Critical couplings of the tail 1/r⁶ − 1/r⁸ outside a hard core, from Birman–Schwinger traces

In the continuum in three dimensions, H = −∇² − g v(r) (ħ = 1, mass ½), with v(r) = 1/r⁶ − 1/r⁸ outside a hard core at r = 1, where the wavefunction vanishes. Bound states with ℓ = 0 appear at couplings g₁ < g₂ < …. Bound the first two from the sums Tₙ = Σⱼ gⱼ⁻ⁿ, then repeat for ℓ = 1 and for ℓ = 2.

Bounds are rounded outwards (lower ones down, upper ones up). Percentages come from the printed numbers.

At zero energy the decaying radial function is f/r, with f″ = −g v f and f(∞) = 1. It fits the core when the Jost function D(g) = f(1) vanishes. In f = Σ(−g)ⁿfₙ, with f₀ = 1, the step from v fₙ to fₙ₊₁ turns r^(−p) into r^(2−p)/((p − 2)(p − 1)). With D = Σ(−g)ⁿdₙ:

v f₀ = 1/r⁶ − 1/r⁸
f₁ = 1/(20r⁴) − 1/(42r⁶)
d₁ = 1/20 − 1/42 = 11/420 ≈ 0.02619048
v f₁ = 1/(20r¹⁰) − 31/(420r¹²) + 1/(42r¹⁴)
f₂ = 1/(1440r⁸) − 31/(46200r¹⁰) + 1/(6552r¹²)
d₂ = 1/1440 − 31/46200 + 1/6552 = 141/800800 ≈ 0.0001760739
d₃ ≈ 5.312165×10⁻⁷, d₄ ≈ 9.061491×10⁻¹⁰, d₅ ≈ 9.924296×10⁻¹³, d₆ ≈ 7.564723×10⁻¹⁶

Decimals are shown rounded, and later steps use unrounded values. D is the determinant Π(1 − g/gⱼ) of a positive kernel, so T₁ = d₁, T₂ = d₁T₁ − 2d₂, and so on by Newton's identities:

T₂ = 121/176400 − 141/400400 = 421/1261260 ≈ 0.0003337932
T₃ = 421/48157200 − 47/10192000 + 1558157/977728752000 ≈ 5.724392×10⁻⁶
T₄ ≈ 1.499246×10⁻⁷ − 5.877228×10⁻⁸ + 1.391281×10⁻⁸ − 3.624597×10⁻⁹ ≈ 1.014405×10⁻⁷
T₅ ≈ 1.807405×10⁻⁹, T₆ ≈ 3.223565×10⁻¹¹

Positivity means Tₙ^(−1/n) < g₁ < Tₙ₋₁/Tₙ. By Bonferroni's inequalities, the first zero of D cut off at order n is a lower bound for odd n and an upper one for even n. A validated node count gives 56.0550599 < g₁ < 56.0550600, and brackets give each printed bound's relative error, from the middle of that interval.

n | Tₙ^(−1/n) | Tₙ₋₁/Tₙ | zero at order n
1 | 38.1 (32%) | none | 38.1 (32%)
2 | 54.7 (2.4%) | 78.5 (40%) | none
3 | 55.90 (0.28%) | 58.4 (4.2%) | 55.32 (1.3%)
4 | 56.033 (0.039%) | 56.44 (0.69%) | 56.104 (0.087%)
5 | 56.0517 (0.0060%) | 56.125 (0.12%) | 56.0529 (0.0039%)
6 | 56.05451 (0.00098%) | 56.069 (0.025%) | 56.055127 (0.00012%)

Four traces also define a 2×2 Ritz problem, (T₁ − gT₂)(T₃ − gT₄) = (T₂ − gT₃)², or g² − 683.4857g + 35279.28 = 0. Its roots G₁ ≈ 56.2452 and G₂ ≈ 627.24 give g₁ ≤ 56.25, 2.0 times closer than T₃/T₄, and g₂ ≤ 628. Taking G₂⁻⁴ ≈ 6.46×10⁻¹² out of T₄ raises that trace's bound from 56.03342 to g₁ ≥ 56.03431, which removes 4.1% of its error. Taking G₁⁻² ≈ 0.00031610 out of T₂ gives g₂ ≥ 237, which is 17% below the node count's g₂ ≈ 284.94.

For ℓ = 1, the divisor is (p − 2)(p + 1):
v f₀ = 1/r⁶ − 1/r⁸
f₁ = 1/(28r⁴) − 1/(54r⁶)
d₁ = 1/28 − 1/54 = 13/756 ≈ 0.01719577
v f₁ = 1/(28r¹⁰) − 41/(756r¹²) + 1/(54r¹⁴)
f₂ = 1/(2464r⁸) − 41/(98280r¹⁰) + 1/(9720r¹²)
d₂ = 1/2464 − 41/98280 + 1/9720 = 509/5559840 ≈ 0.00009154940
d₃ ≈ 2.351640×10⁻⁷, d₄ ≈ 3.548810×10⁻¹⁰
T₂ = 169/571536 − 509/2779920 = 11503/102162060 ≈ 0.0001125956
T₃ = 11503/5941116720 − 509/323326080 + 2234887/3167841156480 ≈ 1.067398×10⁻⁶
T₄ ≈ 1.835473×10⁻⁸ − 1.030806×10⁻⁸ + 4.043826×10⁻⁹ − 1.419524×10⁻⁹ ≈ 1.067097×10⁻⁸
Then g² − 1018.424g + 91319.57 = 0, so 98.39 ≤ g₁ ≤ 99.37 and, from T₂, 297 ≤ g₂ ≤ 920.

For ℓ = 2, the divisor is (p − 2)(p + 3):
v f₀ = 1/r⁶ − 1/r⁸
f₁ = 1/(36r⁴) − 1/(66r⁶)
d₁ = 1/36 − 1/66 = 5/396 ≈ 0.01262626
v f₁ = 1/(36r¹⁰) − 17/(396r¹²) + 1/(66r¹⁴)
f₂ = 1/(3744r⁸) − 17/(59400r¹⁰) + 1/(13464r¹²)
d₂ = 1/3744 − 17/59400 + 1/13464 = 2897/52509600 ≈ 0.00005517086
d₃ = 1433/11681953920, d₄ ≈ 1.652717×10⁻¹⁰
T₂ = 25/156816 − 2897/26254800 = 10631/216602100 ≈ 0.00004908078
T₃ = 10631/17154886320 − 2897/4158760320 + 1433/3893984640 ≈ 2.911085×10⁻⁷
T₄ ≈ 3.6756124×10⁻⁹ − 2.7078290×10⁻⁹ + 1.5488363×10⁻⁹ − 6.610867×10⁻¹⁰ ≈ 1.855533×10⁻⁹
Then g² − 1444.735g + 200208.6 = 0, so 152.37 ≤ g₁ ≤ 155.3 and, from T₂, 362 ≤ g₂ ≤ 1290.

In these two cases node counts give g₁ ≈ 98.514 and 152.80, and g₂ ≈ 373.28 and 474.06, so g₂/g₁ goes from 5.08 to 3.79 and 3.10. Bargmann's 1/T₁ now falls short of g₁ by 41% and 48%, and T₂^(−1/2) by 4.3% and 6.6%. Since 155.3 < 237, the first ℓ = 2 level binds before the second ℓ = 0 level.